Shooting with a truncated series for a quadratic-plus-quartic potential in five dimensions

(a) A particle in five dimensions has H = −∇² + V with V = r⁴ + 4r² (ħ²/2m = 1). E₀ is its lowest energy. Enclose E₀ with a few terms of a Taylor series.
(b) E₀ is its lowest energy with angular momentum ℓ = 1. The rest is as in (a).
(c) E₀ is its lowest energy with angular momentum ℓ = 3. The rest is as in (a).

Bounds are rounded outwards (lower ones down, upper ones up). Gaps and percentages come from the rounded numbers as printed.

(a) The ground state has no node, so work among radial states. Here ∇²ψ = ψ″ + 4ψ′/r, with weight r⁴.

Solve (H − E)Pφ = 0 by a series P = Σcₙrⁿ with c₀ = 1, and cut it off, leaving (H − E)Pφ = Rφ. If P > 0 and R ≥ 0, Barta's inequality gives E₀ ≥ E. If R ≤ 0 up to a first zero of P, then Pφ cut off there is a trial state, and E₀ ≤ E.

With E = 45/4 and φ = e^(−3r²/2), n(n + 3)cₙ = (6n − 33/4)cₙ₋₂ − 5cₙ₋₄ + cₙ₋₆. So c₂ = (15/4)/10 = 3/8 and c₄ = (189/32 − 5)/28 = 29/896. Stopping there,
  P = 29r⁴/896 + 3r²/8 + 1 > 0
  R = 29r⁸/896 + 191r⁶/896 + 83r⁴/3584 ≥ 0
so E₀ ≥ 45/4 = 11.25.

With E = 117/10 and φ = e^(−5r²/4), n(n + 3)cₙ = (5n − 46/5)cₙ₋₂ − (9/4)cₙ₋₄ + cₙ₋₆. So c₂ = (4/5)/10 = 2/25 and c₄ = (108/125 − 9/4)/28 = −99/2000. Stopping there,
  P(3) = 1 + 18/25 − 8019/2000 < 0
  −R = 99r⁸/2000 − 1531r⁶/8000 + 131r⁴/625 = (99/2000)r⁴(r² − 2)² + 53r⁶/8000 + 29r⁴/2500 ≥ 0 up to r = 3
so E₀ ≤ 117/10 = 11.7.

So 11.25 ≤ E₀ ≤ 11.70, a gap of 3.9% of the zero-point energy. Numerically (uncertified) E₀ ≈ 11.624. On the same scale the lower bound misses it by 3.2%, and the upper by 0.65%.

(b) Writing ψ = rYf(r), with Y a spherical harmonic, makes f a radial function in 7 dimensions, with ∇²f = f″ + 6f′/r and weight r⁶.

With E = 16 and φ = e^(−3r²/2), n(n + 5)cₙ = (6n − 7)cₙ₋₂ − 5cₙ₋₄ + cₙ₋₆. So c₂ = 5/14 and c₄ = (85/14 − 5)/36 = 5/168. Stopping there,
  P = 5r⁴/168 + 5r²/14 + 1 > 0
  R = 5r⁸/168 + 5r⁶/24 + 13r⁴/168 ≥ 0
so E₀ ≥ 16.

With E = 17 and φ = e^(−3r²/2), n(n + 5)cₙ = (6n − 8)cₙ₋₂ − 5cₙ₋₄ + cₙ₋₆. So c₂ = 4/14 = 2/7, c₄ = (32/7 − 5)/36 = −1/84 and c₆ = (−1/3 − 10/7 + 1)/66 = −8/693. Stopping there,
  P(3) = 1 + 18/7 − 27/28 − 648/77 < 0
  −R = 8r¹⁰/693 − 127r⁸/2772 + 323r⁶/2772 = (8/693)r⁶(r² − 127/64)² + 8405r⁶/118272 ≥ 0 up to r = 3
so E₀ ≤ 17.

So 16.00 ≤ E₀ ≤ 17.00, a gap of 6.0% of the height above the bottom of the well. Numerically (uncertified) E₀ ≈ 16.772. On the same scale the lower bound misses it by 4.6%, and the upper by 1.4%.

(c) Writing ψ = r³Yf(r), with Y a spherical harmonic, makes f a radial function in 11 dimensions, with ∇²f = f″ + 10f′/r and weight r¹⁰.

With E = 82/3 and φ = e^(−7r²/4), n(n + 9)cₙ = (7n − 17/6)cₙ₋₂ − (33/4)cₙ₋₄ + cₙ₋₆. So c₂ = (67/6)/22 = 67/132 and c₄ = (10117/792 − 33/4)/52 = 3583/41184. Stopping there,
  P = 3583r⁴/41184 + 67r²/132 + 1 > 0
  R = 3583r⁸/41184 − 3847r⁶/18304 + 54361r⁴/247104 = (3583/41184)r⁴(r² − 3/2)² + 2791r⁶/54912 + 11981r⁴/494208 ≥ 0
so E₀ ≥ 82/3 > 27.33.

With E = 57/2 and φ = e^(−3r²/2), n(n + 9)cₙ = (6n − 15/2)cₙ₋₂ − 5cₙ₋₄ + cₙ₋₆. So c₂ = (9/2)/22 = 9/44, c₄ = (27/8 − 5)/52 = −1/32 and c₆ = (−57/64 − 45/44 + 1)/90 = −643/63360. Stopping there,
  P(3) = 1 + 81/44 − 81/32 − 52083/7040 < 0
  −R = 643r¹⁰/63360 − 247r⁸/12672 + 707r⁶/14080 = (643/63360)r⁶(r² − 1)² + 17r⁸/21120 + 5077r⁶/126720 ≥ 0 up to r = 3
so E₀ ≤ 57/2 = 28.5.

So 27.33 ≤ E₀ ≤ 28.50, a gap of 4.2% of the height above the bottom of the well. Numerically (uncertified) E₀ ≈ 27.750. On the same scale the lower bound misses it by 1.5%, and the upper by 2.7%.